Eleven impenetrable particles of unequal masses

Point particles of masses 1, 4, 1, 3, 4, 4, 1, 1, 4, 1 and 4 keep that order in a hard box of length 1. H = −Σ(1/mᵢ)∂ᵢ², and ψ vanishes at every contact, so this is a billiard in an 11-simplex. Bound its ground energy E, in units of π².

Bounds are rounded outwards (lower ones down, upper ones up). Percentages come from the printed bounds.

Equal masses m are free fermions with E = 506/m, and adding mass lowers E, so 253/2 ≤ E ≤ 506.

Let s₀, …, s₁₁ be the gaps. Their product φ is positive, and its local energy Hφ/φ, whose minimum is a lower bound (Barta), is 2/(s₀s₁) + 1/(2s₁s₂) + 2/(s₂s₃) + 2/(3s₃s₄) + 1/(2s₄s₅) + 1/(2s₅s₆) + 2/(s₆s₇) + 2/(s₇s₈) + 1/(2s₈s₉) + 2/(s₉s₁₀) + 1/(2s₁₀s₁₁). Apply AM–GM with the weights (8, 2, 7, 3, 4, 3, 6, 6, 2, 7, 4)/52. The resulting monomial is least at s = (8, 10, 9, 10, 7, 7, 9, 12, 8, 9, 11, 4)/104, so π²E ≥ 8×52³/(4⁴·6¹²·7²⁸·8²⁸·9³⁰·10²⁰·11¹¹·12¹⁵·16⁸)^(1/52), or E ≥ 172.8.

Dropping the kinetic energy of every (k + 1)-th particle turns it into a wall that may stand anywhere. A block between walls costs e/length², and by Hölder the blocks together cost at least (Σ∛e)³. Unequal blocks are triangles and tetrahedra, certified by finite elements. Their e and all cube roots are rounded down.

k | frozen particles | blocks' masses and e | cost
1 | 1, 3, 5, 7, 9, 11 | (4) 1/4; (3) 1/3; (4) 1/4; (1) 1; (1) 1 | (0.629 + 0.693 + 0.629 + 1 + 1)³ ≥ 61.67
1 | 2, 4, 6, 8, 10 | (1) 1; (1) 1; (4) 1/4; (1) 1; (4) 1/4; (4) 1/4 | (1 + 1 + 0.629 + 1 + 0.629 + 0.629)³ ≥ 116.7
2 | 1, 4, 7, 10 | (4, 1) 2.812; (4, 4) 5/4; (1, 4) 2.812; (4) 1/4 | (1.411 + 1.077 + 1.411 + 0.629)³ ≥ 92.83
2 | 2, 5, 8, 11 | (1) 1; (1, 3) 3.111; (4, 1) 2.812; (4, 1) 2.812 | (1 + 1.459 + 1.411 + 1.411)³ ≥ 147.2
2 | 3, 6, 9 | (1, 4) 2.812; (3, 4) 1.450; (1, 1) 5; (1, 4) 2.812 | (1.411 + 1.131 + 1.709 + 1.411)³ ≥ 181.5
3 | 1, 5, 9 | (4, 1, 3) 6.515; (4, 1, 1) 9.474; (1, 4) 2.812 | (1.867 + 2.115 + 1.411)³ ≥ 156.8
3 | 2, 6, 10 | (1) 1; (1, 3, 4) 6.752; (1, 1, 4) 9.474; (4) 1/4 | (1 + 1.890 + 2.115 + 0.629)³ ≥ 178.8
3 | 3, 7, 11 | (1, 4) 2.812; (3, 4, 4) 3.888; (1, 4, 1) 10.34 | (1.411 + 1.572 + 2.178)³ ≥ 137.4
3 | 4, 8 | (1, 4, 1) 10.34; (4, 4, 1) 6.327; (4, 1, 4) 6.027 | (2.178 + 1.849 + 1.819)³ ≥ 199.7

Each particle moves in k of its k + 1 rows, so E ≥ 61.67 + 116.7 ≥ 178.3, E ≥ (92.83 + 147.2 + 181.5)/2 ≥ 210.7 and E ≥ (156.8 + 178.8 + 137.4 + 199.7)/3 ≥ 224.2. From above, try Πsᵃ, with a power a for each gap.

gap | adjacent Σ1/m | a | Σ(1/m)/(2a − 1) | mean s
s₀ | 1 | 3/2 | 1/2 | 4/46.5 = 0.086
s₁ | 1 + 1/4 = 5/4 | 3/2 | 5/8 | 4/46.5 = 0.086
s₂ | 1/4 + 1 = 5/4 | 3/2 | 5/8 | 4/46.5 = 0.086
s₃ | 1 + 1/3 = 4/3 | 3/2 | 2/3 | 4/46.5 = 0.086
s₄ | 1/3 + 1/4 = 7/12 | 5/4 | 7/18 | 3.5/46.5 = 0.075
s₅ | 1/4 + 1/4 = 1/2 | 5/4 | 1/3 | 3.5/46.5 = 0.075
s₆ | 1/4 + 1 = 5/4 | 3/2 | 5/8 | 4/46.5 = 0.086
s₇ | 1 + 1 = 2 | 7/4 | 4/5 | 4.5/46.5 = 0.097
s₈ | 1 + 1/4 = 5/4 | 3/2 | 5/8 | 4/46.5 = 0.086
s₉ | 1/4 + 1 = 5/4 | 3/2 | 5/8 | 4/46.5 = 0.086
s₁₀ | 1 + 1/4 = 5/4 | 3/2 | 5/8 | 4/46.5 = 0.086
s₁₁ | 1/4 | 1 | 1/4 | 3/46.5 = 0.065

With Σ(2a + 1) = 46.5 and the fourth column's sum, Dirichlet's integral gives π²E ≤ 45.5×44.5×(301/45)/4. A polynomial factor improves on it:

degree | terms | E ≤ | excess over 224.2 | time
0 | 1 | 343.1 | 53% | 9 ms
1 | 12 | 336.7 | 50% | 10 ms
2 | 78 | 310.5 | 38% | 20 ms
3 | 364 | 302.7 | 35% | 0.4 s

So 224.2 ≤ E ≤ 302.7, where the lower bound is that of k = 3. The last trial state has the mean gaps (0.082, 0.088, 0.088, 0.090, 0.070, 0.067, 0.089, 0.105, 0.090, 0.088, 0.088, 0.055).